The best order of 7 unequal inverse-square repellers in a linear harmonic trap

7 classical particles move on the x axis: 3 of kind A (charge q = 1, trap energy 0.5x² − 0.1x), 2 of kind B (charge q = 2, trap energy x²), 1 of kind C (charge q = 2, trap energy x² − 0.4x) and 1 of kind D (charge q = 3, trap energy 1.5x² − 0.3x). A pair at distance r adds qq′/r². Find the order in the ground state, and enclose its energy E₀.

Bounds, including the cost of other orders, are rounded outwards (lower ones down, upper ones up), and the closest rival's energy down and its slack up. Percentages come from the printed bounds.

In a fixed order each pair energy is convex in x′ − x, so it lies above its tangent at trial positions, a constant force 2qq′/r³. The particles then decouple. With G the net force on one from the others and the linear term, minimizing kx²/2 − Gx, where k = q, gives E ≥ E_trial − Σ (kx − G)²/(2k) for that whole order. Take ABBDCAA at −3.15, −2.02, −0.89, 0.31, 1.53, 2.52, 3.44. For each later particle, a row gives the distance, the pair energy and the force on that particle.
A₁ | 1.13, 1.566, 2.772 | 2.26, 0.392, 0.347 | 3.46, 0.251, 0.145 | 4.68, 0.091, 0.039 | 5.67, 0.031, 0.011 | 6.59, 0.023, 0.007
B₂ | 1.13, 3.133, 5.544 | 2.33, 1.105, 0.949 | 3.55, 0.317, 0.179 | 4.54, 0.097, 0.043 | 5.46, 0.067, 0.025
B₃ | 1.2, 4.167, 6.944 | 2.42, 0.683, 0.564 | 3.41, 0.172, 0.101 | 4.33, 0.107, 0.049
D₄ | 1.22, 4.031, 6.608 | 2.21, 0.614, 0.556 | 3.13, 0.306, 0.196
C₅ | 0.99, 2.041, 4.122 | 1.91, 0.548, 0.574
A₆ | 0.92, 1.181, 2.568
particle | G | kx | slack
A₁ | −3.221 | −3.15 | 0.0025
B₂ | −3.968 | −4.04 | 0.0013
B₃ | −1.767 | −1.78 | 4.2×10⁻⁵
D₄ | 0.978 | 0.93 | 0.00038
C₅ | 3.094 | 3.06 | 0.00029
A₆ | 2.365 | 2.52 | 0.012
A₇ | 3.519 | 3.44 | 0.0031
The rows' pair energies sum to 2.354 + 4.719 + 5.129 + 4.951 + 2.589 + 1.181, and the trap adds 20.425. The minimum for ABBDCAA is therefore in [41.328, 41.349].

trial for ABBDCAA | lower | upper | gap/E₀
equal spacing 1.1 from −3.1, matched to the equilibrium | 35.2 | 42.0 | 16%
equilibrium rounded to 0.1 | 40.77 | 41.38 | 1.5%
equilibrium rounded to 0.01 | 41.328 | 41.349 | 0.051%
equilibrium rounded to 0.001 | 41.34720 | 41.34738 | 0.00044%

The closest rival, AABBDCA, taken at −3.3, −2.38, −1.4, −0.33, 0.86, 2.14, 3.29, has the unbalanced forces −0.019, 0.103, −0.156, 0.071, 0.0001, −0.009, −0.001, so it can't go below its energy less its slack, 41.577 − 0.013 = 41.564. Certifying all 420 orders at their equilibria, in interval arithmetic, took 0.6 s. The table has the lowest 14 and the highest two.
rank | order | spacings | E, at least
1 | ABBDCAA | 1.14, 1.13, 1.20, 1.22, 0.98, 0.93 | 41.34736
2 | AABBDCA | 0.92, 0.97, 1.07, 1.19, 1.28, 1.15 | 41.577
3 | ABBDACA | 1.14, 1.13, 1.19, 1.01, 0.94, 1.13 | 41.588
4 | AABDBCA | 0.93, 0.98, 1.21, 1.19, 1.14, 1.14 | 41.733
5 | ABDBCAA | 1.15, 1.27, 1.18, 1.08, 0.98, 0.93 | 41.740
6 | ABBCDAA | 1.13, 1.12, 1.06, 1.19, 1.12, 0.94 | 41.863
7 | ABBADCA | 1.13, 1.11, 0.88, 0.98, 1.27, 1.15 | 41.868
8 | ABABDCA | 1.12, 0.92, 0.88, 1.18, 1.28, 1.15 | 41.892
9 | BABDCAA | 1.01, 0.93, 1.19, 1.21, 0.98, 0.93 | 41.962
10 | ABADBCA | 1.13, 0.94, 1.01, 1.18, 1.13, 1.14 | 41.980
11 | ABDBACA | 1.15, 1.27, 1.17, 0.89, 0.93, 1.13 | 42.045
12 | BBADCAA | 1.21, 0.90, 0.99, 1.21, 0.98, 0.93 | 42.096
13 | AABBDAC | 0.92, 0.97, 1.07, 1.18, 1.06, 1.02 | 42.120
14 | BBDCAAA | 1.23, 1.23, 1.18, 0.90, 0.79, 0.91 | 42.121
419 | DACAABB | 1.04, 0.87, 0.82, 0.68, 0.85, 1.17 | 47.37
420 | DCAAABB | 1.24, 0.83, 0.67, 0.67, 0.84, 1.17 | 47.93
The first equilibrium's energy is at most 41.34737. So 41.34736 ≤ E₀ ≤ 41.34737, and the ground state is ABBDCAA. Any other order costs at least 0.22 more, about 0.53% of E₀.